Temple's bound for Li₃H₃¹¹⁺ as a trigonal antiprism

Nuclei 1–3 (charge 1) are at height z = 1, 1.2 from the z axis, at azimuths 0°, 120° and 240°; nuclei 4–6 (charge 3) are at height z = −1, 1.2 from the z axis, at azimuths 60°, 180° and 300°. They are held fixed. An electron in ℝ³, at distances r₁, …, r₆ from them, has H = −½Δ − 1/r₁ − 1/r₂ − 1/r₃ − 3/r₄ − 3/r₅ − 3/r₆ in atomic units. We enclose its ground energy E from a trial function's mean ⟨H⟩ and variance σ².

Bounds are rounded outwards (lower ones down, upper ones up), and gaps come from the printed numbers. Each basis's ⟨H⟩ and Eckart's numerator are rounded up, and ρ and Eckart's denominator down.

The point group C₃v makes the sites within {1–3} and {4–6} equivalent. The distances, which the sums use unrounded, are
site | to 1 | to 2 | to 3 | to 4 | to 5 | to 6 | others' charge/distance, summed | ⟨H⟩ in its 1s orbital
1 | 0 | 2.08 | 2.08 | 2.33 | 3.12 | 2.33 | 4.50 | −4.86
4 | 2.33 | 2.33 | 3.12 | 0 | 2.08 | 2.08 | 4.06 | −8.56

The ground state has no node, so the group leaves it unchanged, and all trial functions below are invariant too. If ρ is at most the next level of that symmetry, then ⟨(H−E)(H−ρ)⟩ ≥ 0, so E ≥ ⟨H⟩ − σ²/(ρ − ⟨H⟩) once ⟨H⟩ < ρ. Birman–Schwinger with N Sturmian shells on each of the 6 sites and a bounded tail certifies these floors under the first three such levels:
N | lowest | second | third | time
2 | −18.1 | −10.9 | −10.3 | 30 ms
4 | −11.6 | −6.98 | −6.08 | 30 ms
6 | −9.66 | −6.40 | −5.70 | 60 ms
8 | −9.16 | −6.17 | −5.63 | 0.2 s
12 | −8.92 | −6.06 | −5.58 | 3.6 s
15 | −8.865 | −6.029 | −5.558 | 6.2 s
So take ρ = −6.03.

As a first trial function u, add up
e^(−0.6rᵢ²) + 10e^(−3rᵢ²) + 10e^(−20rᵢ²) for i = 4–6.
With T = −½Δ and V = T − H, normalized u has ⟨T⟩ = 4.36, ⟨V⟩ = 13.00, ‖Tu‖² = 72.6, 2⟨Tu,Vu⟩ = 215.9 and ⟨V²⟩ = 239.6. So ⟨H⟩ is in [−8.64, −8.63] and σ² = ‖Hu‖² − ⟨H⟩² ≈ 72.6 − 215.9 + 239.6 − 74.5, from unrounded integrals, is at most 21.9, which gives E ≥ −8.64 − 21.9/2.6 ≥ −17.1.

Now give each site Gaussians with exponents 0.15×2.5ʲ, j = 0–31 for s, 1–10 for p, 1–6 for d and 2–4 for f, and keep their combinations of that symmetry; the interval integrals take 8.4 s. Temple uses the Ritz vector, and Lehmann's bound is Temple's maximized over the basis, which grows in j or in angular momentum, whichever gives the smaller σ². The split is the percentage of σ² within 0.05 of a site, from 0.05 to 0.5, and beyond 0.5 (uncertified).
basis | size | ⟨H⟩ | σ² ≤ | split | Temple | Lehmann | its gap/(−E)
s, j≤3 | 8 | −8.196 | 16.2 | 39/52/9 | −15.68 | −12.12 | 45%
sp, j≤3 | 20 | −8.326 | 14.4 | 40/52/8 | −14.60 | −9.87 | 18%
sp, j≤6 | 38 | −8.785 | 14.2 | 88/12/<1 | −13.94 | −9.71 | 11%
sp, j≤10 | 62 | −8.802 | 3.00 | 98/1/1 | −9.89 | −9.35 | 6.2%
sp, j≤15 | 72 | −8.802 | 0.360 | 88/1/11 | −8.94 | −8.93 | 1.5%
sp, j≤20 | 82 | −8.8023 | 0.0756 | 43/5/52 | −8.830 | −8.825 | 0.26%
spd, j≤20 | 118 | −8.8078 | 0.0355 | 89/1/10 | −8.821 | −8.820 | 0.14%
spd, j≤25 | 128 | −8.80780 | 0.00726 | 45/6/49 | −8.8105 | −8.8102 | 0.027%
spdf, j≤25 | 152 | −8.80806 | 0.00420 | 77/5/18 | −8.8096 | −8.8095 | 0.016%
spdf, j≤31 | 164 | −8.808067 | 0.00119 | 20/17/63 | −8.80850 | −8.80840 | 0.0038%
In the last row Temple's bound is 0.00119/2.78 ≈ 0.00043 under ⟨H⟩, and beats the Sturmian floor −8.865.

Raising the top exponent from 1431 to 139698 divides σ² by 8.3 and lifts Temple's bound by 0.95, while the unrounded ⟨H⟩ moves by 8×10⁻⁵. A missing cusp costs variance in proportion to (charge × ψ)² at the site. The best ψ has |ψ| = 0.0079 at {1–3} and |ψ| = 1.6 at {4–6}, which, counting every site, predicts shares of <1% and 100%; within 0.05 of the sites, the row sp, j≤10 has <1% and 100%. In the row sp, j≤6, Lehmann's vector cuts Temple's error, measured from −8.808067, 5.7-fold although only 41% of it is the wanted state; 50% is the last row's second Ritz state, at −6.00.

Leaving out some of the 164 functions moves the two unrounded bounds as follows:
left out | ⟨H⟩ rises by | Lehmann falls by
j>10 | 7.8×10⁻⁵ | 0.11
exponents up to 0.375 | 0.00011 | 0.00019
p | 0.042 | 0.017
d | 0.0040 | 0.0037
f | 0.00027 | 0.00062
those on {1–3} | 6.2×10⁻⁵ | 0.00011
those on {4–6} | 1.5 | 1.6

The second level's floor from N = 2, −10.9, is under E itself and can't serve as ρ. With ρ = −6.98 from N = 4, Temple's last gap would be 0.00065 in place of 0.00043. Ignoring symmetry, ρ couldn't exceed the first excited level, about −8.517 (uncertified), which would widen the gap at least 9.5-fold. Lehmann's method with two levels under ρ = −5.56 gives E ≥ −8.80835. Its floor for the second level of this symmetry, with the second Ritz value, puts that level in [−6.018, −6.003], which is [2.790, 2.806] above E. By Eckart's inequality, at most (⟨H⟩ − E)/(ρ − E) ≤ 0.00029/2.77 ≤ 0.00011 of the last Ritz vector's squared norm lies outside the true state. Altogether −8.80835 ≤ E ≤ −8.808067.